Weighted Anderson clusters for the spin-½ Heisenberg dimerized J₁–J₂ chain

Each cell n ∈ ℤ has spins aₙ and bₙ of length ½ (ħ = 1), and

H = Σₙ [aₙ·bₙ − 0.25 bₙ·aₙ₊₁ + 0.75 (aₙ·aₙ₊₁ + bₙ·bₙ₊₁)].

Bound the ground-state energy per cell, e, by sharing each coupling among its copies in a finite cluster, equally and then optimally.

Gaps and percentage ranges come from the printed, rounded bounds, and the ranges are rounded outwards (lower ends down, upper ends up).

If the translates of K add up to H, then e is at least K's lowest level. All bounds are verified and rounded outwards. On the consecutive sites a₁, b₁, a₂, b₂ (written a₁…b₂), equal shares give

K = (1/2) (a₁·b₁ + a₂·b₂) − (1/4) b₁·a₂ + (3/4) (a₁·a₂ + b₁·b₂).

For total spin 0, with a₁ + b₁ of length 0 or 1, the matrix is [[−3/4, −7√3/16], [−7√3/16, −3/8]]. The sectors of K begin at −(9 + 2√39)/16 ≈ −1.3431 for total spin 0 (2 multiplets), −0.6875 for 1 (3) and 0.5625 for 2 (1). So e ≥ −1.344.

On a₁…a₃, equal shares give

K = (1/2) (a₁·b₁ + a₂·b₂) − (1/8) (b₁·a₂ + b₂·a₃) + (3/8) (a₁·a₂ + a₂·a₃) + (3/4) b₁·b₂.

The sectors of K begin at −1.181 for total spin ½ (5 multiplets), −0.577 for 3/2 (4) and 0.5625 for 5/2 (1). So e ≥ −1.181.

The lowest multiplet has ⟨a₁·b₁⟩ = −0.442 and ⟨a₂·b₂⟩ = −0.396; ⟨b₁·a₂⟩ = 0.229 and ⟨b₂·a₃⟩ = 0.183; ⟨a₁·a₂⟩ = −0.44 and ⟨a₂·a₃⟩ = −0.38. To first order, moving part of a positive coupling to a copy with a higher mean, or of a negative coupling to a copy with a lower mean, raises the level, though the joint optimum need not follow this for every copy. Optimizing and rounding gives

K = 0.3 a₁·b₁ + 0.7 a₂·b₂ + 1.05 b₁·a₂ − 1.3 b₂·a₃ + 0.4 a₁·a₂ + 0.35 a₂·a₃ + 0.75 b₁·b₂.

The sectors of K begin at −1.148 for total spin ½, −1.139 for 3/2 and 0.5625 for 5/2. So e ≥ −1.148. This cluster's −1.146 in the table below uses the shares before rounding.

Matrix-product states of bond dimension χ give e ≤ −0.903 (χ = 2), −1.027 (χ = 4), −1.0430 (χ = 8) and −1.0435 (χ = 16 to 48). For 13 of the 22 clusters tried, picked by their results, the table has the lower bound with equal shares, that level's total spin, and the bound with optimized shares. A gap is the distance to −1.0435 as a fraction of |e| ≈ 1.0435.

cluster | spins | states | equal shares | total spin | gap | optimized | gap | time
a₁…b₂ | 4 | 16 | −1.344 | 0 | 29% | −1.344 | 29% | 0.01 s
a₁…a₃ | 5 | 32 | −1.181 | ½ | 13% | −1.146 | 9.8% | 0.04 s
b₁…a₄ | 6 | 64 | −1.085 | 1 | 4.0% | −1.081 | 3.6% | 0.04 s
a₁…a₄ | 7 | 128 | −1.110 | ½ | 6.4% | −1.077 | 3.2% | 0.06 s
a₁…b₄ | 8 | 256 | −1.130 | 0 | 8.3% | −1.073 | 2.8% | 0.2 s
a₁…a₅ | 9 | 512 | −1.091 | ½ | 4.6% | −1.060 | 1.6% | 0.3 s
b₁…a₆ | 10 | 1024 | −1.062 | 1 | 1.8% | −1.0530 | 0.91% | 1 s
a₁…a₆ | 11 | 2048 | −1.080 | ½ | 3.5% | −1.0515 | 0.77% | 1 s
b₁…b₆ | 11 | 2048 | −1.080 | ½ | 3.5% | −1.0515 | 0.77% | 1 s
a₁…b₆ | 12 | 4096 | −1.096 | 0 | 5.0% | −1.0504 | 0.66% | 5 s
b₁…a₇ | 12 | 4096 | −1.064 | 0 | 2.0% | −1.0514 | 0.76% | 7 s
a₁…a₇ | 13 | 8192 | −1.073 | ½ | 2.8% | −1.0480 | 0.43% | 8 s
b₁…a₈ | 14 | 16384 | −1.055 | 1 | 1.1% | −1.0466 | 0.30% | 16 s

So −1.0466 ≤ e ≤ −1.0435. The lower bound comes from the row b₁…a₈, by a separate certificate that is not printed. Optimized, b₁…a₆ already beats the −1.055 of 14 spins with equal shares. On b₁…b₆ optimizing gains 0.0285. With the rest kept equal, reweighting aₙ·bₙ alone recovers 47% of the unrounded gain; bₙ·aₙ₊₁ alone, 4%; aₙ·aₙ₊₁ and bₙ·bₙ₊₁ alone, 12% (separate gains need not add up).

On b₁…a₈, the rounded shares below, listed from left to right, prove e ≥ −1.0467. This cluster's −1.0466 in the table above uses the shares before rounding. At the optimum, some state of the lowest level gives all copies of a term one mean. The means are uncertified.

term | copies' means at equal shares | new shares | common mean at the optimum | trial state
aₙ·bₙ | −0.50, −0.50, −0.52, −0.52, −0.50, −0.50 | 0.04, 0.17, 0.29, 0.29, 0.17, 0.04 | −0.517 | −0.525
bₙ·aₙ₊₁ | 0.22, 0.21, 0.21, 0.21, 0.21, 0.21, 0.22 | 0.03, −0.12, 0.01, −0.1, 0.03, −0.13, 0.03 | 0.213 | 0.210
aₙ·aₙ₊₁ | −0.36, −0.31, −0.31, −0.32, −0.30, −0.39 | 0.06, 0.18, 0.21, 0.18, 0.07, 0.05 | −0.317 | −0.311
bₙ·bₙ₊₁ | −0.39, −0.30, −0.32, −0.31, −0.31, −0.36 | 0.05, 0.07, 0.18, 0.2, 0.19, 0.06 | −0.317 | −0.311

The classical energy is −0.6875, so fluctuations deepen it by 51.7 to 52.3%. Linear spin-wave theory gives −0.9826, above [−1.0466, −1.0435].

With coupling J on aₙ·aₙ₊₁ and bₙ·bₙ₊₁, the cluster a₁…a₃ has these rounded best shares. The upper bounds use χ ≤ 16.

J | equal-share bound | shares of aₙ·bₙ | bₙ·aₙ₊₁ | aₙ·aₙ₊₁ | e ≥ | e ≤
0.375 | −0.886 | 0.15, 0.85 | 0.6, −0.85 | 0.35, 0.025 | −0.869 | −0.847
1.125 | −1.569 | 0.4, 0.6 | 0.7, −0.95 | 0.5625, 0.5625 | −1.550 | −1.299
1.5 | −1.996 | 0.4, 0.6 | 0.5, −0.75 | 0.75, 0.75 | −1.984 | −1.584
2.25 | −2.891 | 0.4, 0.6 | 0.3, −0.55 | 1.125, 1.125 | −2.886 | −2.191